Stability against breakup of a negative biexciton with hole mass 3 and electron masses 5, 2 and 1 in a plane

Five point charges move in a continuous plane, with H = Σ pᵢ²/2mᵢ + Σᵢ<ⱼ qᵢqⱼ/rᵢⱼ and ħ = 1. Particles 1 to 5 have charges −1, +1, +1, −1, −1 and masses 5, 3, 3, 2, 1. E is the bottom of the spectrum, at zero total momentum, with identical particles symmetric in space. Labels such as 12 name groups of particles. Is there a bound state, and by how much?

All bounds are rounded outwards (lower ones down, upper ones up). Percentages come from the printed numbers and, except the first trial function's, are rounded down.

By the HVZ theorem the continuum starts at the lowest breakup into two fragments. A trial energy proves binding only against lower bounds on those. A fragment with no attraction counts as 0, and a pair with attraction −g/r and ν = 1/mᵢ + 1/mⱼ has −2g²/ν. Triples are bounded below by a verified local energy (Barta) or by their pairs, and quadruples by a splitting into triples. Upper bounds come from Gaussians or from their own breakups. Rounded outwards:
12, 13: g = 1, ν = 8/15, energy −3.75
24, 34: g = 1, ν = 5/6, energy −2.4
25, 35: g = 1, ν = 4/3, energy −1.5
123: [−4.2203, −4.1837], at least 11% below its pair 12
124, 134: [−3.7998, −3.7755], at least 0.68% below its pair 12
125, 135: [−3.7579, −3.7500], not shown to be below its pair 12
234: [−2.7327, −2.7124], at least 13% below its pair 24
235: [−1.7412, −1.7306], at least 15% below its pair 25
245, 345: [−2.4188, −2.4090], at least 0.37% below its pair 24
1234: [−7.8779, −6.7434]
1235: [−6.5926, −5.7637]
1245, 1345: [−3.9170, −3.7755]
2345: [−5.0340, −4.3053]

The breakups, up to symmetry, are:
fragments | their charges | energy
1234 + 5 | 0, −1 | [−7.8779, −6.7434]
245 + 13 | −1, 0 | [−6.1688, −6.1590]
125 + 34 | −1, 0 | [−6.1579, −6.1500]
1235 + 4 | 0, −1 | [−6.5926, −5.7637]
124 + 35 | −1, 0 | [−5.2998, −5.2755]
2345 + 1 | 0, −1 | [−5.0340, −4.3053]
123 + 45 | +1, −2 | [−4.2203, −4.1837]
1245 + 3 | −2, +1 | [−3.9170, −3.7755]
234 + 15 | +1, −2 | [−2.7327, −2.7124]
235 + 14 | +1, −2 | [−1.7412, −1.7306]
145 + 23 | −3, +2 | 0
The lowest is 1234 + 5.

A first trial function is exp(−Σ aᵢⱼrᵢⱼ²), with a₁₂ = a₁₃ = 2.5, a₂₄ = a₃₄ = 0.92, a₂₅ = a₃₅ = 0.0060 and the rest zero. Its kinetic energy is Σaν ≈ (2 × 2.5 × 8/15 + 2 × 0.92 × 5/6 + 2 × 0.0060 × 4/3) ≈ 4.22. Each ⟨1/r⟩ is √(2π/Ω), where Ω is the pair's resistance in a network of conductances aᵢⱼ: Ω₁₂ = Ω₁₃ = 0.3459, Ω₁₄ = 0.7435, Ω₁₅ = 83.53, Ω₂₃ = 0.5838, Ω₂₄ = Ω₃₄ = 0.6894, Ω₂₅ = Ω₃₅ = 83.48, Ω₄₅ = 83.88. The potential energy is −2 × 4.262 + 2.907 + 0.2743 + 3.281 − 2 × 3.019 − 2 × 0.2743 + 0.2737 ≈ −8.37. The total, about −4.15, is 47% short of −7.8779.

Sums of such Gaussians, symmetrized and with every aᵢⱼ locally optimized as a random search adds terms, under a growing cap on their widths, give in ball arithmetic the upper bounds U. Margins are relative, and rounded down.
Gaussians | U | margin below −7.8779 | below −6.7434 (no proof) | seconds
1 | −4.98 | −36.8% | −26.2% | 0.1
4 | −6.23 | −21.0% | −7.62% | 0.4
12 | −6.64 | −15.8% | −1.54% | 1.1
35 | −6.7319 | −14.6% | −0.171% | 2.3
100 | −6.7729 | −14.1% | 0.437% | 6.2
300 | −6.7831 | −13.9% | 0.588% | 36

The best U is 0.040 below the fragments' own upper bound, but two upper bounds prove nothing. Binding stays unproved until 1234 + 5 can be shown to lie above −6.7831. A separate splitting of H into triples gives E ≥ −9.445, so the binding energy is at most 2.71.

In the last trial state (⟨1/r⟩ is rounded so as to raise the energy, and ⟨r⟩ is uncertified):
pairs | qᵢqⱼ | ⟨1/r⟩ | ⟨r⟩ | ⟨r⟩ of the pair alone
12, 13 | −1 | 5.4614 | 0.408 | 0.267
14 | +1 | 2.4878 | 0.629 | –
15 | +1 | 0.88609 | 2.36 | –
23 | +1 | 2.6585 | 0.586 | –
24, 34 | −1 | 3.7106 | 0.542 | 0.417
25, 35 | −1 | 1.0261 | 2.34 | 0.667
45 | +1 | 0.79778 | 2.42 | –